Pair binding on a seven-site cluster with 10 bonds in the repulsive Hubbard model, over a range of U

The seven sites have one orbital each, and the 10 bonds are 1–2–…–7, 1–4, 1–5, 2–5 and 3–5. The Hamiltonian is H = −t Σ hᵢⱼ + U Σ nᵢ↑nᵢ↓, where hᵢⱼ = Σσ (c†ᵢσ cⱼσ + h.c.) hops along a bond. Here t = 1, so energies are in units of t.

E(N) is the lowest energy of this finite model with N electrons, and Δ = E(6) + E(4) − 2E(5) is negative when a pair binds. What is its sign throughout 3 ≤ U ≤ 12?

Lower bounds are rounded down, intervals where Δ's sign is proved are rounded inwards, and those that contain a change of sign outwards. Percentages come from the printed intervals.

The one-electron levels are −3.332, −1.095, 0 (twice), 0.600, 1.827 and 2, so five free electrons leave an open shell, with one in the two orbitals at 0. Values on a grid prove nothing in between, but each E is a minimum of functions linear in U, and so is concave. It therefore lies above the chord through any two lower bounds, between their points, and below the straight line ⟨H(U)⟩ of any one trial state, whose slope is that state's number of doubly occupied sites. The lower bounds below come from verified Cholesky factorizations (the numbers of multiplets are 441 for N = 4, 735 for N = 5 and 1225 for N = 6; 2.1 s in all), and the lines from the lowest state at each point, rounded upwards.

U | E(4) ≥ | line above E(4) | E(5) ≥ | line above E(5) | E(6) ≥ | line above E(6)
3 | −7.4018 | −8.3672 + 0.3219U | −6.9712 | −8.2509 + 0.4267U | −6.5720 | −8.1471 + 0.5251U
3.5 | −7.2505 | −8.2446 + 0.2841U | −6.7702 | −8.0942 + 0.3784U | −6.3237 | −7.9663 + 0.4694U
4 | −7.1168 | −8.1233 + 0.2517U | −6.5918 | −7.9373 + 0.3364U | −6.1015 | −7.7845 + 0.4208U
5 | −6.8923 | −7.8925 + 0.2001U | −6.2909 | −7.634 + 0.2687U | −5.7221 | −7.4296 + 0.3416U
6 | −6.7122 | −7.6835 + 0.1619U | −6.0490 | −7.3549 + 0.2177U | −5.4123 | −7.0974 + 0.2809U
7 | −6.5653 | −7.4978 + 0.1333U | −5.8515 | −7.104 + 0.179U | −5.1558 | −6.7933 + 0.234U
7.5 | −6.5017 | −7.4132 + 0.1216U | −5.7661 | −6.9891 + 0.1631U | −5.0438 | −6.6523 + 0.2145U
8 | −6.4436 | −7.3339 + 0.1114U | −5.6881 | −6.881 + 0.1492U | −4.9410 | −6.5183 + 0.1972U
10 | −6.2539 | −7.0615 + 0.0808U | −5.4349 | −6.5086 + 0.1074U | −4.6031 | −6.0486 + 0.1446U
10.8 | −6.1929 | −6.9696 + 0.072U | −5.3539 | −6.3829 + 0.0953U | −4.4938 | −5.8871 + 0.1291U
12 | −6.1133 | −6.8467 + 0.0612U | −5.2488 | −6.2151 + 0.0806U | −4.3510 | −5.6689 + 0.1099U

The lines above E(5) from U = 10.8 and 12 meet at U ≈ 11.415, at a height of −5.2951. The rival chord, under the mean of E(4) and E(6), is at −5.2864 there and clears both ends too, so Δ > 0 on that whole interval. Between U = 8 and 10, the chord under E(5) minus the line −6.9261 + 0.1543U above the mean of E(4) and E(6) goes from 0.0036 to −0.0518, which gives Δ < 0 from 8 up to 8.12. Between U = 10 and 8, the chord under the mean of E(4) and E(6) minus the line −6.5086 + 0.1074U above E(5) goes from 0.0061 to −0.0429, which gives Δ > 0 from 10 down to 9.76. The points were chosen one at a time, each near the middle of a stretch that was still open, skipping any where Δ is numerically near 0 at both ends. Using every interval's chords and the lines from its two ends, they decide this much:

point added | proved | share of the range left open
3 and 12 | Δ < 0 on (3, 3.06); Δ > 0 on (11.87, 12) | 98%
8 | Δ < 0 on (3, 3.09) and (7.97, 8.08); Δ > 0 on (11.55, 12) | 93%
6 | Δ < 0 on (3, 3.13), (5.85, 6.31) and (7.87, 8.08); Δ > 0 on (11.55, 12) | 86%
10 | Δ < 0 on (3, 3.13), (5.85, 6.31) and (7.87, 8.12); Δ > 0 on (9.76, 10.66) and (11.11, 12) | 71%
4 | Δ < 0 on (3, 3.35), (3.61, 4.26), (5.74, 6.31) and (7.87, 8.12); Δ > 0 on (9.76, 10.66) and (11.11, 12) | 60%
7 | Δ < 0 on (3, 3.35), (3.61, 4.26), (5.74, 7.41) and (7.61, 8.12); Δ > 0 on (9.76, 10.66) and (11.11, 12) | 45%
5 | Δ < 0 on (3, 3.35), (3.61, 7.41) and (7.61, 8.12); Δ > 0 on (9.76, 10.66) and (11.11, 12) | 28%
10.8 | Δ < 0 on (3, 3.35), (3.61, 7.41) and (7.61, 8.12); Δ > 0 on (9.76, 12) | 23%
3.5 | Δ < 0 on (3, 7.41) and (7.61, 8.12); Δ > 0 on (9.76, 12) | 20%
7.5 | Δ < 0 on (3, 8.12); Δ > 0 on (9.76, 12) | 18%

Δ changes sign somewhere in 8.12 ≤ U ≤ 9.76. Repulsion alone thus binds a pair here: at U = 4, two copies of the cluster gain at least 0.0342 (in units of t) by holding 4 and 6 electrons instead of 5 each.